Young-diagram inequalities for an SU(3) strip with five sites and two squares per cell

For each n ∈ ℤ, the sites aₙ, bₙ, cₙ, dₙ and fₙ have three states (colours), P swaps two sites, and

H = Σₙ [P(aₙ, bₙ) + P(fₙ, aₙ₊₁) + P(aₙ, cₙ) + P(dₙ, aₙ₊₁) + P(bₙ, dₙ) + P(cₙ, fₙ) + P(cₙ, dₙ)].

Bound the ground-state energy per cell, e, in exact rationals.

Bounds and percentage ranges are rounded outwards (lower ends down, upper ends up), but values after ≈ are rounded to the nearest. The gap and percentages come from the printed bounds.

Averaged over n, let x = ⟨P(aₙ, bₙ) + P(fₙ, aₙ₊₁)⟩/2, y = ⟨P(aₙ, cₙ) + P(dₙ, aₙ₊₁)⟩/2, z = ⟨P(bₙ, dₙ) + P(cₙ, fₙ)⟩/2 and u = ⟨P(cₙ, dₙ)⟩, so that e = 2x + 2y + 2z + u. A block here is two groups of sites, with one coupling inside each and one between them. The sum P(A) of all swaps in a group equals Σ(column − row) over the boxes of its Young diagram, which has at most three rows and is written by row lengths. The swaps across are P(A; B) = P(A ∪ B) − P(A) − P(B), and α⊗β → γ gives the diagrams of A, B and A ∪ B. A block's lowest level, averaged over its images under the lattice's symmetries, is a linear inequality on the means, and a linear program combines these.

Single bonds give x ≥ −1, y ≥ −1, z ≥ −1 and u ≥ −1, so e ≥ −2 − 2 − 2 − 1 = −7. Such blocks of three gain nothing in x, y, z and u alone.

Blocks of four sites:
- P(d₁, f₁, b₂; a₂) is least for [21]⊗[1] → [211], at −2 − 0 = −2, so 2x + y ≥ −2 (the last optimum had −3).
- P(d₁, f₁, c₂; a₂) is least for [21]⊗[1] → [211], at −2 − 0 = −2, so x + 2y ≥ −2 (was −3).
- P(a₁, d₁; b₁, c₁) is least for [11]⊗[2] → [211], at −2 + 1 − 1 = −2, tied with [2]⊗[11] → [211] and [2]⊗[2] → [22], so x + y + z + u ≥ −2 (was −4).
Then e = (1/3)(2x + y) + (1/3)(x + 2y) + (x + y + z + u) + z ≥ −2/3 − 2/3 − 2 − 1 = −13/3 ≈ −4.3333. An optimal point is x = −2/3, y = −2/3, z = −1, u = 1/3.

Blocks of five sites:
- P(d₁, f₁, b₂, c₂; a₂) is least for [22]⊗[1] → [221], at −2 − 0 = −2, tied with [31]⊗[1] → [311], so x + y ≥ −1 (was −4/3).
Then e = (x + y) + (x + y + z + u) + z ≥ −1 − 2 − 1 = −4. An optimal point is x = 0, y = −1, z = −1, u = 0. Such blocks of six gain nothing in x, y, z and u alone.

All two-group blocks of up to six among seven consecutive sites (ordered a₁, b₁, c₁, d₁, f₁, a₂, …), with 18 unknowns, stay at −4.

From above, take products of antisymmetrized blocks. A swap is −1 inside one, and between blocks its mean is the chance of equal colours. Periods of 1 and 2 cells were searched.
- Single sites, repeated every cell: give colour 1 to a₁, colour 2 to b₁, c₁ and colour 3 to d₁, f₁. Then x = 0, y = 0, z = 0 and u = 0, so e ≤ 0.
- Pairs, repeated every cell: antisymmetrize b₁d₁ in colours {1, 2} and c₁f₁ in colours {1, 2}; give colour 3 to a₁. Then x = 0, y = 0, z = −1 and u = 1/2, so e ≤ −3/2 = −1.5.
- Up to three sites, repeated every two cells: antisymmetrize a₁b₁ in colours {1, 2}, c₁d₁ in colours {1, 3}, f₁a₂b₂ in a singlet and c₂d₂f₂ in a singlet. Then x = (−3×1 + 1/3)/4 = −2/3, y = (1/4 + 3×1/3)/4 = 5/16, z = (1/4 + 2×1/3 − 1)/4 = −1/48 and u = −1, so e ≤ −7/4 = −1.75.

Numerically, weighted clusters of 9 sites certify e ≥ −3.375 (0.5 s for the best cluster tried), and a matrix-product state of bond dimension 32 certifies e ≤ −3.100 (2 s). The gap between the rational bounds −4 and −7/4 is 2.25, about 41% of the best upper bound's depth below the infinite-temperature energy of 7/3. By the numerical bounds, the rational lower bound's own error is 27 to 40% of that gap.

The matrix-product state has x = −0.353, y = −0.446, z = −0.760 and u = 0.017 (uncertified). Its excess over −4, which includes its own error, is the sum of each inequality's slack times its multiplier:

inequality | slack | multiplier | product
x + y ≥ −1 | 0.201 | 1 | 0.201
x + y + z + u ≥ −2 | 0.458 | 1 | 0.458
z ≥ −1 | 0.240 | 1 | 0.240

These products, from the rounded means, add up to 0.899.

With coupling J on the u bonds, e = 2x + 2y + 2z + Ju. The inequalities above give:

J | optimal x, y, z, u | e ≥
0 to 2 | 0, −1, −1, 0 | −4
2 to 4 | 0, 0, −1, −1 | −2 − J